Which solvable potential comes closest to a sum of two powers?

In the continuum in three dimensions, H = −∇² + V(r) (ħ = 1, mass ½), with V(r) = √r − 1/√r. With n radial nodes, bound the levels (n = 2, ℓ = 1), (n = 0, ℓ = 4), (n = 3, ℓ = 0) and (n = 2, ℓ = 3) by pointwise comparison with solvable potentials. Errors, in brackets, are relative to the kinetic energy.

Bounds are rounded outwards (lower ones down, upper ones up). Errors and the gap come from the printed numbers.

Let U be V plus the centrifugal term. If U − W ≥ c everywhere, min–max puts each level above c plus W's level, and U − W ≤ c puts it below. Each c is proved in interval arithmetic, for rounded parameters. Only some of the forms tried are listed. On each side the last is the best, leaving aside any that barely improves on a simpler one. Errors are measured from the middle of the node count's interval.

For n = 2, ℓ = 1, U = √r − 1/√r + 2/r², and a validated node count gives 2.8615 < E < 2.8616, with a kinetic energy near 0.745.
- The Coulomb form, W = s(s − 1)/r² − b/r, has the level −b²/(2n + 2s)². With s = 2 and b = 6.53: W = 2/r² − 6.53/r and U − W ≥ 3.0944, tightest at r ≈ 4.9. Adding −(6.53/8)² ≈ −0.6663 gives E ≥ 2.428 (58%).
- The Pöschl–Teller form, W = α²s(s − 1)/sinh²(αr) − α²b(b + 1) sech²(αr), has the level −α²(b − s − 2n)² if b > s + 2n. With α = 0.15, s = 1.67 and b = 10.3: W = 0.02517525/sinh²(0.15r) − 2.618775 sech²(0.15r) and U − W ≥ 3.2934, tightest at r ≈ 1.5 and 8.2. Adding −(0.15·4.63)² ≈ −0.4823 gives E ≥ 2.811 (6.8%).
- From below, the search found no gain from moving s away from 2 in the Coulomb form.
- The oscillator form, W = s(s − 1)/r² + b²r², has the level b(4n + 2s + 1). With s = 2 and b = 0.118: W = 2/r² + 0.013924r² and U − W ≤ 1.5903, tightest at r ≈ 7.4. Adding 0.118·13 ≈ 1.5340 gives E ≤ 3.125 (35%).
- The trigonometric Rosen–Morse form, W = s(s − 1)α²/sin²(αr) − bα cot(αr), has the level −b²/(2n + 2s)² + α²(n + s)² inside a wall at π/α. With α = 0.18, s = 2.94 and b = 5.72: W = 0.18479664/sin²(0.18r) − 1.0296 cot(0.18r) and U − W ≤ 2.4573, tightest at r ≈ 1.8 and 8.6. Adding 0.8892² − (5.72/9.88)² ≈ 0.4555 gives E ≤ 2.913 (6.9%).
- From above, the search found no gain from moving s away from 2 in the oscillator form.
The gap is 14%. This is how far the two best curves lie from U:
r | 1.2 | 3.6 | 7.7 | 9.5 | 11
probability inside r | 2% | 15% | 49% | 85% | 97%
Pöschl–Teller, below | 0.045 | 0.135 | 0.003 | 0.021 | 0.094
trigonometric Rosen–Morse, above | 0.217 | 0.080 | 0.008 | 0.010 | 0.092

For n = 0, ℓ = 4, U = √r − 1/√r + 20/r², and a validated node count gives 2.81101 < E < 2.81102, with a kinetic energy near 0.725.
- Coulomb, with s = 5 and b = 8.49: W = 20/r² − 8.49/r and U − W ≥ 3.4561, tightest at r ≈ 6.0. Adding −(8.49/10)² ≈ −0.7208 gives E ≥ 2.735 (10%).
- Pöschl–Teller, with α = 0.11, s = 4.42 and b = 13.2: W = 0.18290844/sinh²(0.11r) − 2.268024 sech²(0.11r) and U − W ≥ 3.73979, tightest at r ≈ 7.7. Adding −(0.11·8.78)² ≈ −0.93277 gives E ≥ 2.8070 (0.55%).
- Oscillator, with s = 5 and b = 0.132: W = 20/r² + 0.017424r² and U − W ≤ 1.4212, tightest at r ≈ 6.5. Adding 0.132·11 ≈ 1.4520 gives E ≤ 2.874 (8.7%).
- Trigonometric Rosen–Morse, with α = 0.14, s = 6.11 and b = 9.32: W = 0.61195316/sin²(0.14r) − 1.3048 cot(0.14r) and U − W ≤ 2.66417, tightest at r ≈ 4.5 and 7.5. Adding 0.8554² − (9.32/12.22)² ≈ 0.15002 gives E ≤ 2.8142 (0.44%).

For n = 3, ℓ = 0, U = √r − 1/√r, and a validated node count gives 3.0326 < E < 3.0327, with a kinetic energy near 0.777.
- Pöschl–Teller, with α = 0.17, s = 0.74 and b = 10.1: W = −0.00556036/sinh²(0.17r) − 3.239979 sech²(0.17r) and U − W ≥ 3.2197, tightest at r ≈ 0.63 and 8.6. Adding −(0.17·3.36)² ≈ −0.3263 gives E ≥ 2.893 (18%).
- Oscillator, with s = 1 and b = 0.108: W = 0.011664r² and U − W ≤ 1.7304, tightest at r ≈ 8.3. Adding 0.108·15 ≈ 1.6200 gives E ≤ 3.351 (41%).
- Trigonometric Rosen–Morse, with α = 0.19, s = 1.97 and b = 4.45: W = 0.06898349/sin²(0.19r) − 0.8455 cot(0.19r) and U − W ≤ 2.4833, tightest at r ≈ 1.1 and 9.6. Adding 0.9443² − (4.45/9.94)² ≈ 0.6913 gives E ≤ 3.175 (18%).

For n = 2, ℓ = 3, U = √r − 1/√r + 12/r², and a validated node count gives 3.3387 < E < 3.3388, with a kinetic energy near 0.815.
- Coulomb, with s = 4 and b = 10.5: W = 12/r² − 10.5/r and U − W ≥ 3.7677, tightest at r ≈ 7.0. Adding −(10.5/12)² ≈ −0.7656 gives E ≥ 3.002 (41%).
- Pöschl–Teller, with α = 0.1, s = 3.45 and b = 15.9: W = 0.084525/sinh²(0.1r) − 2.6871 sech²(0.1r) and U − W ≥ 4.0314, tightest at r ≈ 3.2 and 11. Adding −(0.1·8.45)² ≈ −0.7140 gives E ≥ 3.317 (2.7%).
- Oscillator, with s = 4 and b = 0.0991: W = 12/r² + 0.00982081r² and U − W ≤ 1.8723, tightest at r ≈ 9.3. Adding 0.0991·17 ≈ 1.6847 gives E ≤ 3.557 (27%).
- Trigonometric Rosen–Morse, with α = 0.13, s = 5.24 and b = 9.53: W = 0.37547744/sin²(0.13r) − 1.2389 cot(0.13r) and U − W ≤ 2.9076, tightest at r ≈ 3.2 and 11. Adding 0.9412² − (9.53/14.48)² ≈ 0.4527 gives E ≤ 3.361 (2.7%).

By these comparisons, the step from (n = 0, ℓ = 4) up to (n = 2, ℓ = 1) is between −0.01 and 0.11, which leaves their order open.